Three different atoms in a one-dimensional trap

Atoms A, B and C of masses 1, 2 and 4 move on a continuous line, each in a harmonic trap with ħ = ω = 1. Pairs repel by gδ(x − x′), with g(AB) = 10, g(AC) = 2 and g(BC) = 2. E is the lowest level of even parity of the internal motion, without the centre of mass's ½.

Bounds are rounded outwards (lower ones down, upper ones up). Gaps come from the printed numbers.

In mass-scaled coordinates this is a plane oscillator, where a pair of reduced mass μ makes a δ line of strength γ = g√μ: 10√(2/3) = 8.1650 for AB, 2√(4/5) = 1.7889 for AC and 2√(4/3) = 2.3094 for BC. Each ordering fills a wedge of angle φ, with cos²φ = (2/3) × (4/5)/1² = 8/15 (43.089°) for BAC, cos²φ = (2/3) × (4/3)/2² = 2/9 (61.874°) for ABC and cos²φ = (4/5) × (4/3)/4² = 1/15 (75.037°) for ACB. Free levels are 1, 3, 3, 3, 5, 5, 5, 5, …, and hard cores on all three pairs give 1 + 180°/75.037° in ACB, so 1 ≤ E ≤ 3.399.

In the free state with (0, 0) quanta along and across AB, √π V = 8.1650 + 1.7889 + 2.3094 ≈ 12.263, so first order estimates 1 + 12.263/√π = 7.919, beyond even the hard-core value.

Weinstein weakens each line by letting it act on only n Hermite modes. With G their free resolvent, each negative eigenvalue of 1/γ + G(ε) is a level lifted above ε. Take ε = 2.3 and the mode exp(−x²/2), which leaves 1.8 for the motion across. On one line G = Γ(−0.65)/2Γ(−0.15) = 0.2641. Between lines √π G = Σⱼ C(2j, j) 4⁻ʲ cos²ʲφ/(2j + 1 − ε):
AB and AC: −1/1.3 + (4/15)/0.7 + (8/75)/2.7 + (32/675)/4.7 + (224/10125)/6.7 + …, so the whole series gives G = −0.1881
AB and BC: −1/1.3 + (1/9)/0.7 + (1/54)/2.7 + (5/1458)/4.7 + 0.000667/6.7 + …, so G = −0.3401
AC and BC: −1/1.3 + (1/30)/0.7 + (1/600)/2.7 + (1/10800)/4.7 + 5.40×10⁻⁶/6.7 + …, so G = −0.4068.
On AB, AC and BC, 1/γ + G = [[0.1225 + 0.2641, −0.1881, −0.3401], [−0.1881, 0.5590 + 0.2641, −0.4068], [−0.3401, −0.4068, 0.4330 + 0.2641]], with eigenvalues −0.016, 0.741 and 1.18. Of one free level under 2.3, none can stay, so E ≥ 2.3. At 2.35, [[0.436, −0.155, −0.317], [−0.155, 0.873, −0.389], [−0.317, −0.389, 0.747]] lifts zero of one, too few.

Rayleigh–Ritz with polynomials in each wedge's polar coordinates gives upper bounds. Gaps are relative to the shift from 1, about 1.76.
n | trial functions | lower | upper | gap | time
1 | 7 | 2.30 | 2.91 | 35% | 60 ms
2 | 19 | 2.721 | 2.759 | 2.2% | 70 ms
4 | 61 | 2.7513 | 2.7566 | 0.30% | 80 ms
8 | 127 | 2.7552 | 2.7566 | 0.080% | 0.12 s
16 | 271 | 2.75615 | 2.75650 | 0.020% | 0.25 s
32 | 433 | 2.75639 | 2.75650 | 0.0063% | 0.67 s
So 2.75639 ≤ E ≤ 2.75650. Eight modes give 2.140 without AB (whose trial ⟨V⟩ is 0.050), 2.291 without AC (whose trial ⟨V⟩ is 0.195) and 2.113 without BC (whose trial ⟨V⟩ is 0.247).

The same methods enclose the other low levels of this symmetry.
level | free | bounds (lower at n = 8) | all cores hard
second | 3 | [3.580307, 3.580343] | 1 + 180°/61.874° ≈ 3.909 in ABC
third | 3 | [4.30264, 4.30277] | 1 + 180°/43.089° ≈ 5.177 in BAC
fourth | 3 | [4.6548, 4.6589] | 3 + 180°/75.037° ≈ 5.399 in ACB
fifth | 5 | [5.346912, 5.346916] | 1 + 360°/75.037° ≈ 5.798 in ACB
sixth | 5 | [5.55452, 5.55464] | 3 + 180°/61.874° ≈ 5.909 in ABC

Scaling all couplings:
g(AB), g(AC), g(BC) | lower at n = 16 | upper
1, 0.2, 0.2 | 1.535967 | 1.536011
5, 1, 1 | 2.38251 | 2.38286
20, 4, 4 | 3.04372 | 3.04394
100, 20, 20 | 3.327188 | 3.327243